A Delsarte–Yudin test of the cross-polytope in 14 dimensions as a ground state of 1/r⁶ on S¹³

N = 28 classical particles lie on the unit sphere in ℝ¹⁴, and r is the chord between two. The energy E sums 1/r⁶ over all 378 pairs, and E₀ is its minimum. The candidate is the vectors in ℝ¹⁴ with 1 entry ±1 and any others 0, normalized.

Bounds are rounded outwards (lower ones down, upper ones up).

A vector that shares j nonzero positions with a given one, i of them with the opposite sign, can be chosen in C(1, j) C(j, i) C(13, 1 − j) 2^(1 − j) ways, and the inner product is j − 2i.

With t = x·y = 1 − r²/2, a pair has f(t) = 1/(2 − 2t)³. The zonal polynomials of S¹³ are P₁ = t, P₂ = (14t² − 1)/13, P₃ = (16t³ − 3t)/13, P₄ = (96t⁴ − 32t² + 1)/65, … Decimals are calculated from unrounded values, and then rounded.
t | partners n | f | P₂ | P₃ | P₄
−1 | 1 | 1/64 | 1 | −1 | 1
0 | 26 | 1/8 | −1/13 | 0 | 1/65
So E/N = ½ Σ n f = 209/128. The candidate's structure factors S_k = 1 + Σ n P_k are S₁ = 0, S₂ = 0, S₃ = 0, S₄ = 12/5, so it's a 3-design. Any configuration's S_k are sums of squares, and for h = Σ c_k P_k,
2E/N = 28c₀ − h(1) + Σ n (f − h) + Σ_(k≥1) c_k S_k.
A bound needs h ≤ f and c₁, c₂, … ≥ 0.

Equality needs h to touch f at each of the candidate's values of t, tangentially except at −1. That takes degree 2, which the design's strength covers. The divided differences of f at −1, 0, 0 are
order 0: 1/64, 1/8, 1/8
order 1: 7/64, 3/8
order 2: 17/64
Newton's products expand as
t + 1 = 1 + P₁
(t + 1)t = 1/14 + P₁ + (13/14) P₂
So h = 129/896 + (3/8) P₁ + (221/896) P₂. The slack f − h = (1/64)(t + 1)t²(31 − 44t + 17t²)/(1 − t)³ is nonnegative on [−1, 1).

Hence E₀/N ≥ (28c₀ − h(1))/2 = (28 × 129/896 − 49/64)/2. Both slack sums vanish exactly on the candidate, so it is a ground state, and 1.63281 ≤ E₀/N ≤ 1.63282. Newton's products have no negative coefficient on P₁, P₂, …, so the proof works for every f with nonnegative derivatives: the candidate is universally optimal in Cohn and Kumar's sense.

Lower degrees give 1.51 (degree 1, contacts at −0.037).